Twelve electrons in a two-dimensional parabolic dot

N = 12 electrons have H = Σ½(pᵢ² + rᵢ²) + ΣV(rᵢⱼ) on ℝ², in oscillator units, with V = 0.5/r for each of 66 pair distances r. The ratio of the oscillator length to the effective Bohr radius is thus 0.5. E is the ground-state energy.

Bounds are rounded outwards (lower ones down, upper ones up). Gaps come from the printed numbers.

Filling shells gives 2 × 1 + 4 × 2 + 6 × 3 = 28 for V = 0, of which 27 is internal. Keeping fractions x of the internal kinetic energy and y of the trap leaves 27√(xy).

Tangent: convexity in r² gives 1/r ≥ 3/(2 × 2.5) − r²/(2 × 2.5³). Over 66 pairs that uses 12 × 0.5/2.5³ = 0.38400 of the trap, so E ≥ 1 + 27√0.61600 + 49.5/2.5, at least 41.99.

Pairs: give them 0.15 of the kinetic energy and 0.5 of the trap, as 0.3p²/12 + 0.5r²/24 + 0.5/r each. Its levels are certified to be at least 0.3668 if even and 0.3718 if odd, and the Young diagram [2⁶] allows the most even pairs, (66 − 24)/2 = 21. So E ≥ 1 + 27√(0.85 × 0.5) + 21 × 0.3668 + 45 × 0.3718 ≥ 43.03. Giving them everything, as Hall and Post do, yields 39.95.

Onsager: centre a countercharge 12 on the centre of mass, ρ = 0, with surface density ∝ √(3.35² − ρ²). In the plane its potential is at least 9π(1 − ρ²/22.445)/3.35, and its self-energy is 43.2π/3.35. Spreading each electron on a sphere of radius 3.35/√36 costs at most √36/3.35. As field energy is positive, ΣV + 0.37603 × ½Σρᵢ² ≥ 0.5 × (60.769 − 21.493) up to rounding, so E ≥ 1 + 27√0.62397 + 19.638, at least 41.96.

From above, take the closed-shell determinant at internal frequency Ω. By relative quanta q, with 1/r in units of √(πΩ/2):
q | pairs | ⟨1/r⟩ | product
0 | 87/8 | 1 | 10.875
1 | 63/2 | 1/2 | 15.750
2 | 33/4 | 1/2 | 4.125
3 | 27/2 | 3/8 | 5.063
4 | 15/8 | 3/8 | 0.703
The sum is 36.516, so the energy is 1 + 13.5(Ω + 1/Ω) + 22.883√Ω, and Ω = 0.71 gives E ≤ 48.89.

Relative to the shift 48.89 − 28, the gaps are 33% for the tangent, 28% for pairs and 33% for Onsager, so 43.03 ≤ E ≤ 48.89.

For other N:
N | free | tangent point | tangent bound | radius | Onsager | Ω | upper
6 | 10 | 2.1 | 13.75 | 2.95 | 12.97 | 0.75 | 15.67
11 | 25 | 2.45 | 36.82 | 3.3 | 36.53 | 0.72 | 42.68
13 | 32 | 2.55 | 48.11 | 3.4 | 48.41 | 0.7 | 56.10
24 | 80 | 3 | 128.88 | 3.9 | 136.43 | 0.66 | 153.45